Bound states of a network with nine attractive vertices and four leads

The wires are AC, DE, DG, EF, FI, GH, GJ of length 1; AB, BD, HK, JK of length 2. Half-infinite leads start at G, H (two of them) and I. A continuous ψ has the energy ∫ψ′² + Σαψ(vertex)², with α = −2 at A, B, C, D, E, F, I, J and K; α = 0 at G and H. Count the levels λ = −κ² below the continuum, and bound them.

Bounds on λ and κ are rounded outwards (lower ones down, upper ones up), and for the supersolution κ coth κℓ is rounded down and κ/sinh κℓ up. Percentages and factors come from the printed bounds, and are rounded up.

For given vertex values, named after the vertices, the least energy is approached with ψ linear on the wires and nearly constant on the leads:

−A²/2 − B² − C² + D²/2 + 3G² + 3H²/2 − I² − J²/2 − K² − AB − 2AC − BD − 2DE − 2DG − 2EF − 2FI − 2GH − 2GJ − HK − JK
= −(C + A)² + (1/2)(A − B)² − (3/2)(B + D/3)² − (I + F)² + (F − E)² − (E + D)² + (5/3)(D − 3G/5)² + (12/5)(G − 5H/12 − 5J/12)² + (13/12)(H − 5J/13 − 6K/13)² − (14/13)(J + 9K/14)² − (11/14)K².

With six negative squares, there are exactly six negative levels.

Cutting every wire at its midpoint lowers all levels, and forcing ψ = 0 at a vertex's neighbours raises the lowest. Either way, each attractive vertex is left at the centre of a star, whose κ solves one equation.

vertex | cut star | pinned star
A, J | κ[tanh(κ/2) + tanh(κ)] = 2, κ ≤ 1.362 | κ[coth(κ) + coth(2κ)] = 2, κ ≥ 0.742
B, K | κ[2 tanh(κ)] = 2, κ ≤ 1.2 | κ[2 coth(2κ)] = 2, κ ≥ 0.957
C | κ[tanh(κ/2)] = 2, κ ≤ 2.4 | κ[coth(κ)] = 2, κ ≥ 1.91
D | κ[2 tanh(κ/2) + tanh(κ)] = 2, κ ≤ 1.107 | unbound: Σ1/ℓ = 5/2 ≥ 2
E, F | κ[2 tanh(κ/2)] = 2, κ ≤ 1.544 | unbound: Σ1/ℓ = 2 ≥ 2
I | κ[1 + tanh(κ/2)] = 2, κ ≤ 1.279 | κ[1 + coth(κ)] = 2, κ ≥ 0.796

So −5.76 ≤ λ₁ ≤ −3.64.

For given vertex values, the least energy plus κ²∫ψ² is a quadratic form. Its matrix Q has the diagonal α + κ×(leads) + Σκ coth κℓ and the off-diagonals −κ/sinh κℓ. At κ = 2.07, (κ coth κℓ, κ/sinh κℓ) is (2.136, 0.531) for ℓ = 1; (2.071, 0.066) for ℓ = 2. Rounded down and applied to (5, 1, 20, 1, 1, 1, 1, 1, 1, 1, 1), Q gives

A: 2.207×5 − 0.066×1 − 0.531×20 = 0.349
B: 2.142×1 − 0.066×(5 + 1) = 1.746
C: 0.136×20 − 0.531×5 = 0.065
D: 4.343×1 − 0.066×1 − 0.531×(1 + 1) = 3.215
E: 2.272×1 − 0.531×(1 + 1) = 1.21
F: 2.272×1 − 0.531×(1 + 1) = 1.21
G: 8.478×1 − 0.531×(1 + 1 + 1) = 6.885
H: 8.347×1 − 0.531×1 − 0.066×1 = 7.75
I: 2.206×1 − 0.531×1 = 1.675
J: 2.207×1 − 0.531×1 − 0.066×1 = 1.61
K: 2.142×1 − 0.066×(1 + 1) = 2.01

Such a positive vector with no negative row (a supersolution) makes Q positive semidefinite, so λ₁ ≥ −4.2849. In general Q has one negative pivot for each level below −κ². Take the pivots from A to K.

At κ = 2.062 they are 2.19, 2.12, 5.3×10⁻⁵, 4.32, 2.19, 2.13, 8.38, 8.28, 2.06, 2.16, 2.12, and at 2.061 the negative one is C's −0.0011, so −4.2519 ≤ λ₁ ≤ −4.2477.
At κ = 1.392 they are 0.978, 0.775, −1.00, 2.52, 0.934, 0.568, 5.80, 5.67, 0.0016, 0.382, 0.705, and at 1.391 the negative ones are C's −1.0 and I's −0.0064, so −1.9377 ≤ λ₂ ≤ −1.9348.
At κ = 1.084 they are 0.477, 0.093, −4.12, 1.50, 0.271, −1.80, 5.03, 4.51, 0.744, 0.320, 0.00087, and at 1.083 the negative ones are C's −4.2, F's −1.8 and K's −0.0028, so −1.1751 ≤ λ₃ ≤ −1.1728.
At κ = 1.026 they are 0.389, −0.064, 2.79, 0.710, −0.346, 2.71, 4.71, 4.29, −0.035, 0.799, 0.032, and at 1.025 the negative ones are B's −0.067, E's −0.40, I's −0.069 and K's −0.024, so −1.0527 ≤ λ₄ ≤ −1.0506.
At κ = 0.846 they are 0.133, −0.970, −1.93, 1.73, −0.00092, 858, 4.19, 3.64, 0.021, −0.567, 0.035, and at 0.845 the negative ones are B's −0.98, C's −1.9, E's −0.0032, J's −0.69 and K's −0.0012, so −0.7158 ≤ λ₅ ≤ −0.7140.
At κ = 0.663 they are −0.094, 1.05, −4.99, 1.28, −0.393, 2.49, 3.55, 2.99, −0.653, −0.314, 0.0017, and at 0.662 the negative ones are A's −0.095, C's −5.0, E's −0.40, I's −0.66, J's −0.32 and K's −0.0014, so −0.4396 ≤ λ₆ ≤ −0.4382.

Against those upper bounds, κ² of the deepest cut stars overstates the binding energies by at most 36%, 24%, a factor of 2.1, 77%, a factor of 2.6 and a factor of 3.8, and the supersolution, with κ set just above the numerical ground state's, overstates the first by at most 0.88%.

With R the inverse of the zero-energy form's matrix, changing one α by −1/Rᵥᵥ makes that form singular, and a level passes through zero.

vertex | α | Rᵥᵥ | the count becomes
A | −2 | 31/22 | 7 for α < −84/31 ≈ −2.71
B | −2 | −13/22 | 5 for α ≥ −4/13 ≈ −0.308
C | −2 | 9/22 | 7 for α < −40/9 ≈ −4.44
D | −2 | 15/22 | 7 for α < −52/15 ≈ −3.47
E | −2 | −7/22 | 5 for α ≥ 8/7 ≈ 1.14
F | −2 | 15/22 | 7 for α < −52/15 ≈ −3.47
G | 0 | 5/22 | 7 for α < −22/5
H | 0 | 8/11 | 7 for α < −11/8 ≈ −1.38
I | −2 | −7/22 | 5 for α ≥ 8/7 ≈ 1.14
J | −2 | −16/11 | 5 for α ≥ −21/16 ≈ −1.31
K | −2 | −14/11 | 5 for α ≥ −17/14 ≈ −1.21